Densest packings on the compressed body-centred tetragonal lattice that avoid given separations

The infinite compressed body-centred tetragonal lattice consists of the integer points (x, y, z) with all three coordinates even or all odd, with metric R² = 2x² + 2y² + z². Each site has an occupation n = 0 or 1. Pairs fall into symmetry classes, and no two particles may form a pair of an excluded class.

class | R² | example | pairs per site
2 | 5 | (0,0,0) to (1,1,1) | 4
3 | 8 | (0,0,0) to (2,0,0) | 2
5 | 13 | (0,0,0) to (1,1,3) | 4
6 | 16 | (0,0,0) to (2,2,0), Δz = 0 | 2
8 | 21 | (0,0,0) to (3,1,1) | 8

Bound the greatest density θ of this hard-core gas, over all configurations, when the excluded classes are {2, 3, 5}, {2, 3, 5, 6} or {2, 3, 5, 6, 8}.

An inequality that holds in every state of a small cluster can be averaged over all the cluster's symmetry images. That makes it a linear constraint on θ = ⟨n⟩ in any configuration, periodic or not. Below, a, b, c, … are the values on a cluster's sites, in order, and brackets give the classes of their pairs.

Excluding {2, 3, 5}.
On the pair a (0,0,0), b (1,1,1) [excluded], ⟨(1−a)(1−b)⟩ = 1 − 2θ ≥ 0. Hence θ ≤ 1/2.
On the triangle a (0,0,0), b (2,0,0), c (1,1,1) [all pairs excluded], only one particle fits, so 1 − 3θ ≥ 0. Hence θ ≤ 1/3.
On the tetrahedron a (0,0,0), b (2,0,0), c (1,−1,1), d (1,1,1) [all pairs excluded], only one particle fits, so 1 − 4θ ≥ 0. Hence θ ≤ 1/4.
With particles only where x + y + z ≡ 0 mod 4 (4-site cell, space group I4/mmm), θ = 1/4 is attained.

Excluding {2, 3, 5, 6}.
On a (0,0,0), b (2,0,0), c (0,2,0), d (2,2,0), e (1,1,1) [all pairs excluded], only one particle fits, so 1 − 5θ ≥ 0. Hence θ ≤ 1/5.
With particles only where 2x + y ≡ 0 mod 5 (5-site cell, space group I4/m), θ = 1/5 is attained.

Excluding {2, 3, 5, 6, 8}.
On a (0,−2,0), b (2,−2,0), c (0,0,0), d (2,0,0), e (0,2,0), f (2,2,0), g (−1,−1,1), k (1,−1,1), l (3,−1,1), m (−1,1,1), o (1,1,1), p (3,1,1), add these lines, whose means follow the arrows:
  −(a + b + e + f + g + l + m + p) − 2(c + d + k + o) → −16θ
Over 25 allowed states the least sum is −2, so 1 − 8θ ≥ 0. Hence θ ≤ 1/8.
With particles only at (0,0,0), with periods (0,0,4), (2,2,2), (2,−2,2) (8-site cell, space group I4/mmm), θ = 1/8 is attained.

excluded classes | sites in the largest cluster that the bound uses | upper bound | packing's density | gap relative to that density
{2, 3, 5} | 4 | 1/4 | 1/4 | 0
{2, 3, 5, 6} | 5 | 1/5 | 1/5 | 0
{2, 3, 5, 6, 8} | 12 | 1/8 | 1/8 | 0